Where Temple's bound loses for ¹A₁, ³E and ¹E in two electrons on charges 3/2, 3/2, 3/2 and 1/2 (regular tetrahedron, R = 1.5 bohr)

Two electrons move in the continuum around fixed point charges: X(1), X(2), X(3) and X(4) form a regular tetrahedron of edge R, where R = 1.5. In atomic units Ĥ = h₁ + h₂ + 1/r₁₂, with h = −∇²/2 − (3/2)/r_X(1) − (3/2)/r_X(2) − (3/2)/r_X(3) − (1/2)/r_X(4). Energies omit the Coulomb energy among the centres, 3·(3/4)/1.5 + 3·(9/4)/1.5 = 6. The point group is C3v, with X(1) at (0.43, 0.75, −0.12), X(2) at (0.43, −0.75, −0.12), X(3) at (−0.87, 0, −0.12) and X(4) at (0, 0, 1.10). In each of the sectors ¹A₁ (totally symmetric), ³E (transforming like x) and ¹E, the levels are E₀ ≤ E₁ ≤ …, with each multiplet counted once. How is a trial function's residual spread over kinetic energy, and what does weighting it gain?

Bounds are rounded outwards (lower ones and ρ down, upper ones up), and gaps and percentages come from the printed numbers. Gaps, w and w·m are rounded up, and shares of ‖r‖² down.

Certified lower bounds on the levels of h include −3.967 (1a₁), −2.774 (1e), −2.195 (2a₁), −1.654 (3a₁), −1.450 (2e) and −1.304 (3e). Their sums bound the levels of Ĥ, as the repulsion is positive. Bazley's projection, 1/r₁₂ ≥ (Q r₁₂ Q)⁻¹ with Q spanned by the pairs of 35 orbitals, restores part of it:

sector | some low configurations without repulsion | Bazley's E₀ ≥ | Bazley's E₁ ≥
¹A₁ | (1a₁)² −7.934, 1a₁ 2a₁ −6.162, 1a₁ 3a₁ −5.621 | −7.090 | −5.500
³E | 1a₁ 1e −6.741, 1a₁ 2e −5.417, 1a₁ 3e −5.271 | −6.148 | −4.957
¹E | 1a₁ 1e −6.741, (1e)² −5.548, 1a₁ 2e −5.417 | −5.907 | −5.015

For a normalized ψ of K symmetrized correlated Gaussians, λ = ⟨Ĥ⟩ is an upper bound and r = (Ĥ − λ)ψ is the residual. If λ < ρ ≤ E₁, then (Ĥ − E₀)(Ĥ − ρ) ≥ 0, which gives Temple's E₀ ≥ λ − ‖r‖²/(ρ − λ). Even with half its kinetic energy, h is certified to stay above −5.1. So with T the electrons' kinetic energy and any s > 0, Ĥ + c ≥ (T + s)/2 for c = 10.2 + s/2. Dividing the product by Ĥ + c discounts the residual's short wavelengths, and gives the weighted bound E₀ ≥ λ − μ(ρ + c)/(ρ − λ) for a certified μ ≥ 2⟨r|(T + s)⁻¹|r⟩. Both norms are rounded up far enough to cover the rounding of λ.

Both norms come from m(t) = ⟨r|exp(−tT)|r⟩, in which kinetic energies above about 1/t are damped: ‖r‖² = m(0), and μ must be at least 2∫exp(−st)m(t)dt over t > 0. That integrand is convex, so trapezoids overestimate it, and any μ ≥ Σ w·m will do. The weight w is exp(−st) times the lengths of the intervals beside t, with 2/s for the unbounded one. Each sector's first table has m for several bases, and that sum for the largest, all rounded up. Its second compares some smaller bases' gaps with their error, estimated by the height δ of their λ above the best one.

¹A₁ has ρ = −5.5, s = 2 and c = 11.2:

t | m, K = 8 | m, K = 32 | m, K = 128 | w | w·m
0 | 1.30 | 0.267 | 0.0378 | 5.00×10⁻⁶ | 1.89×10⁻⁷
5×10⁻⁶ | not computed | not computed | 0.00213 | 2.00×10⁻⁵ | 4.26×10⁻⁸
2×10⁻⁵ | not computed | not computed | 0.000886 | 9.50×10⁻⁵ | 8.42×10⁻⁸
0.0001 | not computed | 0.0313 | 0.000305 | 0.000480 | 1.47×10⁻⁷
0.0005 | 0.487 | 0.0118 | 0.000110 | 0.00190 | 2.09×10⁻⁷
0.002 | 0.186 | 0.00445 | 4.31×10⁻⁵ | 0.00947 | 4.09×10⁻⁷
0.01 | 0.0538 | 0.00129 | 1.52×10⁻⁵ | 0.0471 | 7.16×10⁻⁷
0.05 | 0.0119 | 0.000258 | 3.93×10⁻⁶ | 0.172 | 6.76×10⁻⁷
0.2 | 0.00183 | 3.52×10⁻⁵ | 6.00×10⁻⁷ | 0.637 | 3.83×10⁻⁷
1 | 0.000121 | 3.01×10⁻⁶ | 2.59×10⁻⁸ | 0.244 | 6.32×10⁻⁹

The sum is at most 2.87×10⁻⁶. With μ = 2.88×10⁻⁶ and λ = −7.0444347 the gap is 2.88×10⁻⁶·5.7/1.5444347 ≤ 0.0000107, against Temple's 0.0378/1.5444347 ≤ 0.0245. So E₀ ∈ [−7.0444454, −7.0444347].

K | λ | δ | ‖r‖² | μ | Temple gap/δ | weighted gap/δ
2 | −7.000 | 0.0444 | 3.08 | 0.102 | 46 | 8.7
4 | −7.026 | 0.0184 | 2.02 | 0.0387 | 72 | 7.9
8 | −7.0408 | 0.00363 | 1.30 | 0.00913 | 232 | 9.3
16 | −7.04374 | 0.000695 | 0.501 | 0.00185 | 467 | 9.8
32 | −7.044352 | 8.27×10⁻⁵ | 0.267 | 0.000235 | 2091 | 10

³E has ρ = −4.957, s = 2 and c = 11.2:

t | m, K = 8 | m, K = 32 | m, K = 128 | w | w·m
0 | 1.23 | 0.348 | 0.0647 | 2.00×10⁻⁵ | 1.30×10⁻⁶
2×10⁻⁵ | not computed | not computed | 0.00264 | 0.000100 | 2.64×10⁻⁷
0.0001 | not computed | 0.0712 | 0.000969 | 0.000480 | 4.66×10⁻⁷
0.0005 | not computed | 0.0314 | 0.000418 | 0.00190 | 7.95×10⁻⁷
0.002 | 0.211 | 0.0118 | 0.000199 | 0.00947 | 1.89×10⁻⁶
0.01 | 0.0958 | 0.00367 | 7.10×10⁻⁵ | 0.0471 | 3.35×10⁻⁶
0.05 | 0.0274 | 0.000867 | 1.70×10⁻⁵ | 0.172 | 2.93×10⁻⁶
0.2 | 0.00585 | 0.000127 | 2.71×10⁻⁶ | 0.637 | 1.73×10⁻⁶
1 | 0.000304 | 6.97×10⁻⁶ | 1.68×10⁻⁷ | 0.244 | 4.10×10⁻⁸

The sum is at most 1.28×10⁻⁵. With μ = 1.28×10⁻⁵ and λ = −6.1282011 the gap is 1.28×10⁻⁵·6.243/1.1712011 ≤ 0.0000683, against Temple's 0.0647/1.1712011 ≤ 0.0553. So E₀ ∈ [−6.1282694, −6.1282011].

K | λ | δ | ‖r‖² | μ | Temple gap/δ | weighted gap/δ
2 | −6.030 | 0.0982 | 3.64 | 0.176 | 35 | 10
4 | −6.099 | 0.0292 | 2.24 | 0.0562 | 67 | 11
8 | −6.1202 | 0.00800 | 1.23 | 0.0176 | 132 | 12
16 | −6.1266 | 0.00160 | 0.670 | 0.00371 | 358 | 12
32 | −6.12793 | 0.000271 | 0.348 | 0.000647 | 1097 | 13

¹E has ρ = −5.015, s = 2 and c = 11.2:

t | m, K = 8 | m, K = 32 | m, K = 128 | w | w·m
0 | 1.67 | 0.397 | 0.0744 | 2.00×10⁻⁵ | 1.49×10⁻⁶
2×10⁻⁵ | not computed | not computed | 0.00859 | 0.000100 | 8.59×10⁻⁷
0.0001 | not computed | 0.109 | 0.00324 | 0.000480 | 1.56×10⁻⁶
0.0005 | not computed | 0.0455 | 0.00111 | 0.00190 | 2.11×10⁻⁶
0.002 | 0.453 | 0.0187 | 0.000394 | 0.00947 | 3.74×10⁻⁶
0.01 | 0.170 | 0.00625 | 0.000143 | 0.0471 | 6.74×10⁻⁶
0.05 | 0.0470 | 0.00152 | 3.59×10⁻⁵ | 0.172 | 6.18×10⁻⁶
0.2 | 0.0104 | 0.000234 | 4.75×10⁻⁶ | 0.637 | 3.03×10⁻⁶
1 | 0.000454 | 1.23×10⁻⁵ | 2.18×10⁻⁷ | 0.244 | 5.32×10⁻⁸

The sum is at most 2.58×10⁻⁵. With μ = 2.58×10⁻⁵ and λ = −5.838095 the gap is 2.58×10⁻⁵·6.185/0.823095 ≤ 0.000194, against Temple's 0.0744/0.823095 ≤ 0.0904. So E₀ ∈ [−5.838289, −5.838095].

K | λ | δ | ‖r‖² | μ | Temple gap/δ | weighted gap/δ
2 | −5.717 | 0.121 | 3.49 | 0.200 | 41 | 15
4 | −5.795 | 0.0431 | 2.53 | 0.0836 | 75 | 15
8 | −5.823 | 0.0151 | 1.67 | 0.0306 | 137 | 16
16 | −5.8350 | 0.00310 | 1.11 | 0.00681 | 437 | 17
32 | −5.83765 | 0.000445 | 0.397 | 0.00107 | 1084 | 18

At most 2.72 m(t) of ‖r‖² can lie at kinetic energies T < 1/t, so the rest lies higher. That share is shown for the largest basis, using a lower bound on its ‖r‖². The table also gives the factors by which the error and the two norms fall as K grows, and the enclosure's width relative to the ionization energy (the ion's ground energy, from a separate trial function, less this level's upper bound: −3.966 + 7.044 = 3.078 for ¹A₁, −3.966 + 6.128 = 2.162 for ³E, −3.966 + 5.838 = 1.872 for ¹E).

sector | share of ‖r‖² | K | δ falls by | μ by | ‖r‖² by | width | seconds for the largest basis
¹A₁ | 1 − 2.72·0.00213/0.0377 ≥ 84% at T > 200000 | 8 → 32 | 44 | 39 | 4.9 | 0.00035% | 82
³E | 1 − 2.72·0.00264/0.0646 ≥ 88% at T > 50000 | 8 → 32 | 30 | 27 | 3.5 | 0.0032% | 82
¹E | 1 − 2.72·0.00324/0.0743 ≥ 88% at T > 10000 | 8 → 32 | 34 | 29 | 4.2 | 0.010% | 84